The low levels of He₇H¹⁴⁺ as a heptagonal pyramid

Nuclei 1–7 (charge 2) are at height z = 0, 1.15 from the z axis, at azimuths 0°, 360/7°, …, 2160/7°; nucleus 8 (charge 1) is at (0,0,0.8). They are held fixed. An electron in ℝ³, at distances r₁, …, r₈ from them, has H = −½Δ − 2/r₁ − … − 2/r₇ − 1/r₈ in atomic units. Which levels lie below −6.125, and in what order?

Bounds are rounded outwards (lower ones down, upper ones up). Gaps come from the printed bounds.

The point group C₇v makes the sites within {1–7} equivalent. Its 5 symmetry sectors are named here by a function that belongs to each, about the centroid, (s) being the invariant one and φ the azimuth; (x,y), (xy) and (cos 3φ) are 2-fold. The second level of (s) is called 2(s). One s orbital on each of the 8 sites spans 2×(s), (x,y), (xy) and (cos 3φ), and the 24 p orbitals span 3×(s), 4×(x,y), 3×(xy), 3×(cos 3φ) and (sin 7φ).

The table gives the distances Rᵢⱼ and, from their unrounded values, the potential of the other charges Zⱼ and ⟨H⟩ (rounded up) in each nucleus's own 1s orbital.
site | to 1 | to 2 | to 3 | to 4 | to 5 | to 6 | to 7 | to 8 | Σ Zⱼ/Rᵢⱼ | 1s energy
1 | 0 | 0.998 | 1.80 | 2.24 | 2.24 | 1.80 | 0.998 | 1.40 | 8.73 | −10.4
8 | 1.40 | 1.40 | 1.40 | 1.40 | 1.40 | 1.40 | 1.40 | 0 | 9.99 | −9.03

By Birman–Schwinger, the levels below −(3.5)²/2 are as many as the eigenvalues above 3.5 of Σ ZᵢPᵢₙ/n, where Zᵢ is site i's charge and Pᵢₙ projects on its shell n of Sturmians (hydrogen orbitals with exponent 3.5) in the inner product of −½Δ + 6.125. Past shell N, replacing 1/n by 0 can only lower that count, and by 1/(N+1) only raise it. The larger count is finite once 15/(N+1) < 3.5, from N = 4 on. Interval arithmetic gives these numbers of levels in each sector, and of states in all:
N | (s) | (x,y) | (xy) | (cos 3φ) | others | states | time
2 | ≥1 | ≥0 | ≥0 | ≥0 | ≥0 | ≥1 | 20 ms
3 | ≥1 | ≥1 | ≥0 | ≥0 | ≥0 | ≥3 | 20 ms
4 | 2–7 | 1–5 | 0–4 | 0–4 | 0 | 4–33 | 60 ms
6 | 4 | 2–3 | 1 | 0–1 | 0 | 10–14 | 0.1 s
8 | 4 | 3 | 1 | 1 | 0 | 14 | 0.3 s
So exactly 14 states, not counting spin, lie below −6.125.

Moving the exponent from 3.5 until a count changes encloses each level E.
level | N=4 (0.3 s) | N=8 (0.8 s) | N=13 (8.8 s) | functions | last gap/(−E)
1(s) | [−13.1, −10.4] | [−12.25, −12.11] | [−12.210, −12.182] | 567 | 0.2%
2(s) | [−9.92, −7.14] | [−9.129, −9.033] | [−9.101, −9.080] | 567 | 0.2%
3(s) | [−9.03, −5.75] | [−8.46, −8.33] | [−8.43, −8.41] | 567 | 0.2%
4(s) | [−7.71, −4.78] | [−6.911, −6.840] | [−6.8945, −6.8845] | 567 | 0.1%
1(x,y) | [−12.5, −8.3] | [−11.23, −11.00] | [−11.164, −11.118] | 940 | 0.4%
2(x,y) | [−8.13, −4.58] | [−7.328, −7.258] | [−7.3162, −7.3106] | 940 | 0.08%
3(x,y) | [−7.80, −3.53] | [−6.59, −6.45] | [−6.5659, −6.5571] | 940 | 0.1%
1(xy) | [−11.6, −5.7] | [−9.72, −9.36] | [−9.622, −9.557] | 932 | 0.7%
1(cos 3φ) | [−10.8, −3.3] | [−8.01, −7.33] | [−7.84, −7.73] | 928 | 1%
Of 27 pairs of levels in different sectors, these columns order 3, 27 and 27. N = 13 proves 1(s) < 1(x,y) < 1(xy) < 2(s) < 3(s) < 1(cos 3φ) < 2(x,y) < 4(s) < 3(x,y).

The first excitation, to 1(x,y), costs between 1.01 and 1.10.

With all lengths times 0.5, N = 13 gives 1(s) in [−21.644, −21.630], 1(x,y) in [−17.608, −17.583], 1(xy) in [−12.685, −12.653], 2(s) in [−13.8776, −13.8739], 3(s) in [−11.6351, −11.6284], 1(cos 3φ) in [−7.978, −7.947], 2(x,y) in [−9.9753, −9.9725], 4(s) in [−9.878, −9.865] and 3(x,y) in [−8.829, −8.818]. So on the way 1(xy) crosses 2(s), 1(cos 3φ) crosses 2(x,y), 1(cos 3φ) crosses 4(s) and 1(cos 3φ) crosses 3(x,y).